The anatomy of a DQG certificate for oxirene (C₂H₂O), (8e, 8o)

The model geometry is planar C2v, with these bond lengths in Å: C1–C2 1.27; each C–O 1.48; C1–H1, C2–H2 1.08. Angle: H1–C1–C2 162°. H is the Coulomb Hamiltonian of 8 electrons in the 8 natural orbitals of a ¹A₁ CASSCF/cc-pVDZ solution, with 7 inner orbitals (4 a₁, 1 b₁, 2 b₂) kept full. This finite model is defined by its integrals in double precision, and its lower bounds say nothing about the continuum.

Orbitals (C2v labels; main atomic weights):
1 (a₁): σ(C–C, C–H); C 2s 47%, H 1s 35%
2 (b₂): σ(C–H); H 1s 40%, C 2p 36%
3 (a₁): σ(C1–C2); C 2p 82%
4 (b₁): π(C1–C2); C 2p 97%
5 (a₂): π*(C1–C2); C 2p 99%
6 (b₂): σ*(C–C, C–H); C 2s 48%, C 2p 29%
7 (a₁): σ*(C–H); H 1s 55%, C 2s 24%
8 (b₂): σ*(C–C, C–H); C 2p 53%, H 1s 37%

The determinant Φ with occupations |22220000⟩ lies at −151.5919 hartree. E is H's lowest singlet eigenvalue, in millihartree (mEh) from there, and −E will be called the correlation energy. Which spin and symmetry blocks of the D, Q and G conditions carry the lower bound, and which squares hold its slack?

Energy bounds are rounded outwards (lower ones down, upper ones up). The gaps and percentages that follow come from the printed numbers, except the channels' shares in Φ and Ψ, which are rounded to add up to 100%.

⟨H⟩ is linear in the one- and two-electron density matrices (the moments), so its minimum under conditions that every state obeys is a lower bound, here certified in interval arithmetic. The minimizing moments are called the optimum. With annihilators a, occupations n = a†a and their total N, ⟨B†B⟩ ≥ 0 for any linear combination B of monomials aa (D), a†a† (Q) or a†a (G). For aaa (T1) or a†aa (T2), the three-electron terms cancel in ⟨B†B + BB†⟩ ≥ 0. T2′ is ⟨B†B + CC†⟩ ≥ 0, where C is of type a†aa and B adds single annihilators to it. The moments are spin-invariant, and obey the sum rules ⟨X(N − 8)⟩ = ⟨XS_z⟩ = 0 for X = 1 or a†a. So the 8 electrons form 10 singlet and 18 triplet pairs, as do the 8 holes. The singlet operators are P(p,q) = (a_p↑a_q↓ + a_q↑a_p↓)/√2, P(p,p) = a_p↑a_p↓ and C(p,q) = (a†_p↑a_q↑ + a†_p↓a_q↓)/√2, and the triplets are represented by R(p,q) = a_p↑a_q↑ and M(p,q) = a†_p↑a_q↓. Each condition thus splits into a singlet and a triplet channel, which are matrices with a row for each operator.

Full CI (480 ¹A₁ functions) gives a state Ψ with the leading weights |22220000⟩ 0.928, |22202000⟩ 0.033, |22111100⟩ 0.0071, |12211100⟩ 0.0039, |22111001⟩ 0.0028, |11220110⟩ 0.0028 and occupations 1.981, 1.981, 1.976, 1.914, 0.087, 0.027, 0.019, 0.015. Ψ proves E ≤ −104.059 and is numerically exact, so a lower bound's gap to that is its own slack. DQG gives E ≥ −117.05 in 0.2 s, a gap of 12.991 mEh, or 12% of the correlation energy.

The multipliers found write H − L = Σ w B†B, with L the bound and w ≥ 0 in mEh, up to the sum rules and the spin average. So in Φ the squares add up to −L = 117.05 mEh. These are the largest, with the leading terms of each normalized B (all such details are uncertified).
block | terms of B that annihilate Φ | its other terms | w | ⟨B†B⟩ in Φ | product
G singlet B₂ | 0.40 C(3,6) + 0.37 C(1,2) − 0.36 C(7,8) + … | 0.13 C(5,4) + 0.06 C(6,3) − 0.04 C(8,3) + 0.03 C(6,1) − 0.03 C(7,2) + … | 1670 | 0.024 | 40.1
G singlet B₂ | 0.55 C(2,7) − 0.42 C(1,6) + 0.41 C(3,8) + … | −0.09 C(5,4) + 0.06 C(8,3) + 0.06 C(7,2) − 0.05 C(6,1) − 0.03 C(6,3) + … | 942 | 0.018 | 17.0
G triplet B₂ | 0.61 M(2,7) − 0.46 M(1,6) + 0.43 M(3,8) + … | 0.11 M(5,4) − 0.06 M(7,2) + 0.05 M(6,1) − 0.05 M(8,3) + 0.03 M(8,1) + … | 582 | 0.021 | 12.2
G singlet A₁ | 0.49 C(1,7) − 0.45 C(2,8) − 0.37 C(2,6) + … | −0.18 C(3,3) + 0.17 C(2,2) + 0.11 C(1,1) − 0.10 C(4,4) + 0.05 C(7,1) + … | 1017 | 0.0088 | 8.95
That is 67% of the sum.

In Ψ they add up to the gap, and the bound would be exact if every B annihilated Ψ. These are the largest there.
block | terms of B that annihilate Φ | its other terms | w | ⟨B†B⟩ in Ψ | product
G singlet B₂ | 0.40 C(3,6) + 0.37 C(1,2) − 0.36 C(7,8) + … | 0.13 C(5,4) + 0.06 C(6,3) − 0.04 C(8,3) + 0.03 C(6,1) − 0.03 C(7,2) + … | 1670 | 0.00060 | 1.00
G singlet A₂ | 0.68 C(4,6) + 0.51 C(1,5) + 0.39 C(3,5) + … | 0.07 C(5,1) + 0.05 C(6,4) + 0.01 C(8,4) + … | 359 | 0.0027 | 0.969
G singlet B₁ | 0.73 C(5,6) + 0.42 C(2,5) + 0.34 C(4,3) + … | 0.03 C(5,2) − 0.03 C(7,4) | 425 | 0.0022 | 0.935
G triplet A₁ | 0.52 M(6,8) − 0.38 M(3,3) − 0.33 M(6,6) + … | −0.02 M(7,1) + 0.02 M(8,2) + 0.02 M(7,3) + 0.02 M(6,2) | 420 | 0.0017 | 0.714
That is 28% of the sum.

Each channel's share of those two sums, over all its squares before rounding, and the bound without it:
channel | rows | in Φ | in Ψ | E ≥ without it | factor on the gap
D singlet | 36 | 6% | 4% | −121.02 | ×1.31
D triplet | 28 | < 1% | 4% | −117.53 | ×1.04
Q singlet | 36 | 10% | 10% | −122.08 | ×1.39
Q triplet | 28 | < 1% | 4% | −117.35 | ×1.02
G singlet | 64 | 66% | 59% | −727 | ×48.0
G triplet | 64 | 18% | 19% | −127.6 | ×1.81

Without the G singlet, the optimum violates G, for example on orbitals 1 [σ(C–C, C–H)], 2 [σ(C–H)], 4 [π(C1–C2)] and 5 [π*(C1–C2)]. Take B₁ = a†₅↑a₄↑, B₂ = a†₄↓a₅↓ and B₃ = a†₁↑a₂↑.
rounded mean of | Ψ | optimum
B₁†B₁ = n₄↑(1−n₅↑) = n₄↑ − n₄↑n₅↑ | 0.954 | 0.733
B₂†B₂ = (1−n₄↓)n₅↓ = n₅↓ − n₄↓n₅↓ | 0.040 | 0.243
B₃†B₃ = (1−n₁↑)n₂↑ = n₂↑ − n₁↑n₂↑ | 0.009 | 0.085
B₁†B₂ = a†₄↑a₅↑a†₄↓a₅↓ = a†₄↑a†₄↓a₅↓a₅↑ | −0.179 | −0.427
B₁†B₃ = a†₄↑a₅↑a†₁↑a₂↑ = a†₁↑a†₄↑a₅↑a₂↑ | 0.000 | −0.192
B₂†B₃ = a†₅↓a₄↓a†₁↑a₂↑ = a†₁↑a†₅↓a₄↓a₂↑ | 0.000 | −0.180
For B = B₁ + B₂ + B₃, the last column gives ⟨B†B⟩ = 0.733 + 0.243 + 0.085 − 2×0.427 − 2×0.192 − 2×0.180 = −0.537, against 0.645 in Ψ.

Without the G triplet, the optimum violates G, for example on orbitals 2 [σ(C–H)], 4 [π(C1–C2)], 5 [π*(C1–C2)] and 7 [σ*(C–H)]. Take B₁ = a†₅↑a₄↓, B₂ = a†₄↑a₅↓ and B₃ = a†₂↑a₇↓.
rounded mean of | Ψ | optimum
B₁†B₁ = n₄↓(1−n₅↑) = n₄↓ − n₄↓n₅↑ | 0.950 | 0.945
B₂†B₂ = (1−n₄↑)n₅↓ = n₅↓ − n₄↑n₅↓ | 0.036 | 0.041
B₃†B₃ = (1−n₂↑)n₇↓ = n₇↓ − n₂↑n₇↓ | 0.005 | 0.010
B₁†B₂ = a†₄↓a₅↑a†₄↑a₅↓ = −a†₄↑a†₄↓a₅↓a₅↑ | 0.179 | 0.190
B₁†B₃ = a†₄↓a₅↑a†₂↑a₇↓ = −a†₂↑a†₄↓a₇↓a₅↑ | −0.024 | −0.070
B₂†B₃ = a†₅↓a₄↑a†₂↑a₇↓ = −a†₂↑a†₅↓a₇↓a₄↑ | −0.007 | −0.003
For B = B₁ − 3B₂ + 3B₃, the last column gives ⟨B†B⟩ = 0.945 + 9×0.041 + 9×0.010 − 6×0.190 − 6×0.070 + 18×0.003 = −0.102, against 0.227 in Ψ.

Without the Q singlet, the optimum violates Q, for example on orbitals 2 [σ(C–H)], 4 [π(C1–C2)] and 5 [π*(C1–C2)]. Take B₁ = a†₅↑a†₅↓, B₂ = a†₄↑a†₄↓ and B₃ = a†₂↑a†₂↓.
rounded mean of | Ψ | optimum
B₁†B₁ = (1−n₅↑)(1−n₅↓) = 1 − n₅↑ − n₅↓ + n₅↑n₅↓ | 0.948 | 0.946
B₂†B₂ = (1−n₄↑)(1−n₄↓) = 1 − n₄↑ − n₄↓ + n₄↑n₄↓ | 0.034 | 0.042
B₃†B₃ = (1−n₂↑)(1−n₂↓) = 1 − n₂↑ − n₂↓ + n₂↑n₂↓ | 0.004 | 0.009
B₁†B₂ = a₅↓a₅↑a†₄↑a†₄↓ = a†₄↑a†₄↓a₅↓a₅↑ | −0.179 | −0.185
B₁†B₃ = a₅↓a₅↑a†₂↑a†₂↓ = a†₂↑a†₂↓a₅↓a₅↑ | −0.019 | −0.074
B₂†B₃ = a₄↓a₄↑a†₂↑a†₂↓ = a†₂↑a†₂↓a₄↓a₄↑ | 0.004 | −0.005
For B = B₁ + 3B₂ + 3B₃, the last column gives ⟨B†B⟩ = 0.946 + 9×0.042 + 9×0.009 − 6×0.185 − 6×0.074 − 18×0.005 = −0.239, against 0.174 in Ψ.

Without the D singlet, the optimum violates D, for example on orbitals 4 [π(C1–C2)], 5 [π*(C1–C2)] and 8 [σ*(C–C, C–H)]. Take B₁ = a₄↓a₄↑, B₂ = a₅↓a₅↑ and B₃ = a₈↓a₈↑.
rounded mean of | Ψ | optimum
B₁†B₁ = n₄↑n₄↓ | 0.949 | 0.941
B₂†B₂ = n₅↑n₅↓ | 0.035 | 0.040
B₃†B₃ = n₈↑n₈↓ | 0.002 | 0.001
B₁†B₂ = a†₄↑a†₄↓a₅↓a₅↑ | −0.179 | −0.190
B₁†B₃ = a†₄↑a†₄↓a₈↓a₈↑ | −0.002 | −0.024
B₂†B₃ = a†₅↑a†₅↓a₈↓a₈↑ | 0.001 | −0.010
For B = B₁ + 4B₂ + 4B₃, the last column gives ⟨B†B⟩ = 0.941 + 16×0.040 + 16×0.001 − 8×0.190 − 8×0.024 − 32×0.010 = −0.435, against 0.125 in Ψ.

Without the D triplet, the optimum violates D, for example on orbitals 1 [σ(C–C, C–H)], 2 [σ(C–H)], 3 [σ(C1–C2)], 7 [σ*(C–H)] and 8 [σ*(C–C, C–H)]. Take B₁ = a₈↑a₁↑, B₂ = a₇↑a₂↑ and B₃ = a₈↑a₃↑.
rounded mean of | Ψ | optimum
B₁†B₁ = n₁↑n₈↑ | 0.00590 | 0.00473
B₂†B₂ = n₂↑n₇↑ | 0.00516 | 0.00384
B₃†B₃ = n₃↑n₈↑ | 0.00386 | 0.00239
B₁†B₂ = a†₁↑a†₈↑a₇↑a₂↑ | 0.00259 | 0.00080
B₁†B₃ = n₈↑a†₁↑a₃↑ | 0.00152 | 0.00266
B₂†B₃ = a†₂↑a†₇↑a₈↑a₃↑ | −0.00183 | −0.00193
For B = B₁ − B₂ − 2B₃, the last column gives ⟨B†B⟩ = 0.00473 + 0.00384 + 4×0.00239 − 2×0.00080 − 4×0.00266 − 4×0.00193 = −0.00183, against 0.00792 in Ψ.

Dropping a single symmetry block of G gives these lower bounds, and factors on the gap.
symmetry | rows | singlet | triplet
A₁ | 20 | −136.6 (×2.50) | −120.40 (×1.26)
A₂ | 12 | −122.27 (×1.40) | −117.06 (×1.00)
B₁ | 12 | −122.17 (×1.39) | −117.05 (×1.00)
B₂ | 20 | −722 (×47.6) | −126.0 (×1.69)

Adding three-index channels to DQG, one at a time:
added | rows | E ≥ | gap closed | seconds
T1 doublet | 168 | −107.45 | 74% | 0.5
T1 quartet | 56 | −114.86 | 17% | 0.4
T2′ doublet | 520 | −104.382 | 98% | 2.3
T2′ quartet | 224 | −107.84 | 71% | 0.7
all four | 968 | −104.380 | 98% | 3.2